Randomly cut springs in a harmonic star lattice: the zero-point energy

Atoms of mass 1 on the infinite star lattice (the 3.12.12 tiling, whose triangles are joined by link bonds) have one displacement x each. A site has 2 triangle bonds and 1 link bond. A bond costs ½K(x_i − x_j)², with K = 10 (triangle) and 1 (link). Independently, with probability 3/4, each triangle bond is removed.
Bound the quantum ground-state energy per atom, e, with ħ = 1.

Bounds and ranges, including those in percent, are rounded outwards (lower ends down, upper ends up). Gaps and other percentages come from the printed bounds.

Let ξ = 1 or 0 be the factor on a triangle bond's stiffness, so that ξ_k = ⟨ξᵏ⟩ = 1/4 for every k ≥ 1. With D the force-constant matrix in mass-weighted coordinates, e = ½ tr √D per atom. This is 2.011347 to 2.011394 if every ξ = 1, and 0.353553 to 0.353554 if every ξ = 0. It is jointly concave in the ξ's and, as a trace norm, jointly convex in their square roots. By Jensen's inequality, the uniform crystal with ξ = 1/4 gives e ≤ 1.123, and that with ξ = 1/16 = ⟨√ξ⟩² gives e ≥ 0.700. Raising one ξ lowers D^(−1/2), and with it the slope of e in any other, so e is also concave in the probability. Two pure domains thus give e ≥ 1/4 × 2.011347 + 3/4 × 0.353553 ≥ 0.768.

At most μ₀ = 3/4 mode per atom can have ω > 0. The moments μ_k = tr Dᵏ per atom are sums over closed walks on the springs. Staying on one has the weight K(1/m_i + 1/m_j), and stepping to another at the same atom ±K/m. Using one triangle bond j times brings a factor ξ_j:
μ₁ = 1 + 20ξ₁ = 6
μ₂ = 2 + 40ξ₁ + 400ξ₂ + 200ξ₁² = 249/2
μ₃ = 4 + 120ξ₁ + 1200ξ₂ + 600ξ₁² + 8000ξ₃ + 12000ξ₁ξ₂ − 2000ξ₁³ = 12361/4
μ₄ = 8 + 320ξ₁ + 4000ξ₂ + 2800ξ₁² + 32000ξ₃ + 48000ξ₁ξ₂ − 8000ξ₁³ + 160000ξ₄ + 320000ξ₁ξ₃ + 180000ξ₂² − 120000ξ₁²ξ₂ = 81513

Now 2e sums ω over the modes, and μ_k sums ω²ᵏ. By Hölder's inequality, e ≤ ½√(μ₀μ₁) ≤ 1.0607 and e ≥ ½√(μ₁³/μ₂) ≥ 0.6585. Polynomials that are nonnegative for ω ≥ 0 and have no odd power beyond ω, summed over the modes, do better:
(ω − 1.5)²(ω − 5)²(ω² + 13ω + 49.75) = ω⁶ − 62ω⁴ + 1636.9375ω² − 4119.375ω + 2798.4375 ≥ 0, so 8238.75e ≤ 2798.4375μ₀ + 1636.9375μ₁ − 62μ₂ + μ₃, or e ≤ 0.8851.
ω(ω − 3)²(ω − 5)²(79ω³ + 1264ω² + 7201ω + 15360) = 79ω⁸ − 5597ω⁶ + 145549ω⁴ − 2066175ω² + 3456000ω ≥ 0, so 6912000e ≥ 2066175μ₁ − 145549μ₂ + 5597μ₃ − 79μ₄, or e ≥ 0.7425.

Such polynomials with n double roots need the moments up to μ_2n, and the best roots are Gauss nodes. The moments are exact, from an expansion in the fluctuations of ξ with the listed number of terms.
n | μ_2n/μ_(2n−1) | terms | e ≥ | e ≤ | gap/upper bound | seconds from n − 1 to n
2 | 26.4 | 27 | 0.746 | 0.885 | 16% | 0.001
3 | 28.4 | 93 | 0.821 | 0.866 | 5.2% | 0.002
4 | 29.7 | 272 | 0.8451 | 0.8613 | 1.9% | 0.002
5 | 30.4 | 823 | 0.8464 | 0.8581 | 1.4% | 0.003
6 | 30.7 | 2306 | 0.8507 | 0.8568 | 0.71% | 0.007
8 | 31.0 | 18231 | 0.85337 | 0.85617 | 0.33% | 0.05
10 | 31.1 | 139841 | 0.85446 | 0.85584 | 0.16% | 0.5
12 | 31.1 | 1055542 | 0.85470 | 0.85568 | 0.11% | 6
13 | 31.1 | 2890027 | 0.85485 | 0.85566 | 0.095% | 17
In all, 0.85485 ≤ e ≤ 0.85566.

The random mixture lies 11.3% to 11.5% above two pure domains. At other probabilities, with n = 12:
probability | μ₁ | μ₂ | e ≥ | e ≤ | excess over domains
0.1 | 19 | 560 | 1.89156 | 1.89292 | 2.48% to 2.57%
0.25 | 16 | 444.5 | 1.69231 | 1.69448 | 5.9% to 6.2%
0.5 | 11 | 272 | 1.3057 | 1.3119 | 10.4% to 11.0%
0.9 | 3 | 48 | 0.558613 | 0.558679 | 7.56% to 7.58%